Delsarte–Yudin bounds for 54 particles on the sphere S⁵ with the Riesz repulsion 1/√r

N = 54 classical particles lie on the unit sphere in ℝ⁶, and r is the chord between two. The energy E sums 1/√r over all 1431 pairs, and E₀ is its minimum.

Bounds are rounded outwards (lower ones down, upper ones up). Gaps come from the printed bounds.

With t = x·y = 1 − r²/2, a pair has f(t) = 1/(2 − 2t)^(1/4). The zonal polynomials of S⁵ are P₁ = t, P₂ = (6t² − 1)/5, P₃ = (8t³ − 3t)/5, P₄ = (80t⁴ − 48t² + 3)/35, P₅ = (24t⁵ − 20t³ + 3t)/7, P₆ = (112t⁶ − 120t⁴ + 30t² − 1)/21, … By the addition theorem, each structure factor S_k = 1 + (1/27) Σ_pairs P_k(t) is a sum of squares. For h = Σ c_k P_k,
E = 1458 c₀ − 27 h(1) + Σ_pairs (f − h) + 27 Σ_(k≥1) c_k S_k,
so E₀ ≥ 1458 c₀ − 27 h(1) if h ≤ f and c₁, c₂, … ≥ 0.

Where should h touch f? The uniform moments are ⟨t^j⟩ = 0, 1/6, 0, 1/16, 0, 1/32, … If S₁ to S_m vanished, a particle's 53 partners would have Σ t^j = 54⟨t^j⟩ − 1 = −1, 8, −1, 19/8, −1, 11/16, … up to j = m. Rule m, the Gauss or Radau quadrature for these sums, puts w partners at each root t of a polynomial. As f's derivatives are nonnegative, its Hermite interpolant there is an h ≤ f. Each has c_k ≥ 0, and proves E₀ ≥ 27 Σ w f. The last column is the rule's own 1 + Σ w P_(m+1)(t), which no real configuration can make negative. All entries are calculated from the unrounded t and w.
m | polynomial | t (w) | f(t) | lower bound | S_(m+1)
1 | 53t + 1 | −0.019 (53) | 0.8370 | 1197.7 | −9.6
2 | (t + 1)(52t − 7) | −1 (7.17), 0.135 (45.83) | 0.7071, 0.8718 | 1215.7 | −9.7
3 | 47t² + 5t − 7 | −0.443 (24.17), 0.336 (28.83) | 0.7673, 0.9317 | 1225.95 | −2.5
4 | (t + 1)(56t² − 4t − 7) | −1 (1.53), −0.320 (27.58), 0.391 (23.89) | 0.7071, 0.7846, 0.9519 | 1227.476 | −1.4
5 | 72t³ + 40t² − 17t − 5 | −0.747 (5.37), −0.224 (26.25), 0.415 (21.39) | 0.7314, 0.7995, 0.9617 | 1227.852 | 1.9
At m = 6, the rule has a root outside (−1, 1). Rule 5 has S₇ = 3.0, S₈ = −0.042, S₉ = −0.15, S₁₀ = 1.5, S₁₁ = 1.2.

For an explicit h of degree 5, round the nodes to −0.7, −0.7, −0.2, −0.2, 0.4, 0.4 (doubled where h is tangent). Calculated unrounded and shown to 6 decimals, f's divided differences are
order 0: 0.736428, 0.736428, 0.803428, 0.803428, 0.955443, 0.955443
order 1: 0.108298, 0.134001, 0.167381, 0.253357, 0.398101
order 2: 0.051405, 0.06676, 0.143294, 0.24124
order 3: 0.030709, 0.069576, 0.163243
order 4: 0.035334, 0.085152
order 5: 0.045289
h = 0.736428 + 0.108298(t + 0.7) + 0.051405(t + 0.7)² + 0.030709(t + 0.7)²(t + 0.2) + 0.035334(t + 0.7)²(t + 0.2)² + 0.045289(t + 0.7)²(t + 0.2)²(t − 0.4)
= 0.840772 + 0.209139t + 0.130721t² + 0.111067t³ + 0.098738t⁴ + 0.045289t⁵
= 0.86873 + 0.25928 P₁ + 0.158303 P₂ + 0.093005 P₃ + 0.043198 P₄ + 0.013209 P₅.
Here f − h = (t + 0.7)²(t + 0.2)²(t − 0.4)² f⁽⁶⁾(ξ)/720 ≥ 0, h(1) = 1.43573 and E₀ ≥ 1227.84.

Rule 5 violates S₈ ≥ 0. Linear programs go further, with h ≤ f proved in interval arithmetic.
degree | k > 5 held at S_k ≈ 0 | nearest shells t (w) with w ≥ 0.01, uncertified | lower bound | next S_k ≤ −0.002 (k ≤ 20) | seconds
8 | 8 | −0.744 (5.39), −0.223 (26.21), 0.415 (21.37) | 1227.853 | S₉ = −0.19 | 0.05
9 | 8, 9 | −0.329 (7.17), −0.191 (19.71), 0.417 (21.22) | 1227.860 | – | 0.06

The best of 1000 numerical descents has, numerically, 3 kinds of site (40 + 10 + 4), with t from −1 to 0.494. Its verified energy gives 1227.860 ≤ E₀ ≤ 1228.067. Random positions average 1247.91, so the correlation energy (the amount that the upper bound saves) is 19.84. Relative to the correlation energy, the gap is 153% at degree 1, 62% at 2, 11% at 3, 3.0% at 4, 1.1% at 5, 1.1% at 8 and 1.0% at 9.

Of the remaining gap of 0.207, Σ (f − h) supplies 41.4% (all shares are uncertified, and from unrounded values). Here the trial's pairs are assigned to the relaxed optimum's nearest shell in t:
r | partners, relaxed | partners, trial | share of gap
1.080 | 21.2 | 20.74 | 22.5%
1.543 | 19.7 | 17.93 | 1.5%
1.631 | 7.17 | 10.37 | 0.8%
1.876 | 4.90 | 3.96 | 16.6%
The S_k supply 58.6%. Forbidding P_k at degree 9 adds the last column to the relative gap. A 0 means zero within the solvers' tolerance.
k | c_k | relaxed S_k | trial S_k | share of gap | loss
1 | 0.260 | 0 | 0 | 0% | 754%
2 | 0.160 | 0 | 8.3×10⁻⁵ | 0.2% | 136%
3 | 0.0952 | 0 | 0 | 0% | 53%
4 | 0.0453 | 0 | 0.010 | 6.0% | 9.3%
5 | 0.0146 | 0 | 0.24 | 45.3% | 1.7%
6 | 0 | 2.0 | 2.1 | 0% | 0
7 | 0 | 2.8 | 1.8 | 0% | 0
8 | 0.000272 | 0 | 0.88 | 3.1% | 0.00018%
9 | 0.00203 | 0 | 0.15 | 4.0% | 0.038%

No slack term can exceed the gap, so a ground state has every r ≥ 0.42 (by interval bounds on the last f − h; the trial's least is 1.006) and S₁ ≤ 0.207/(27c₁) ≤ 0.030, or |Σx| ≤ 1.3.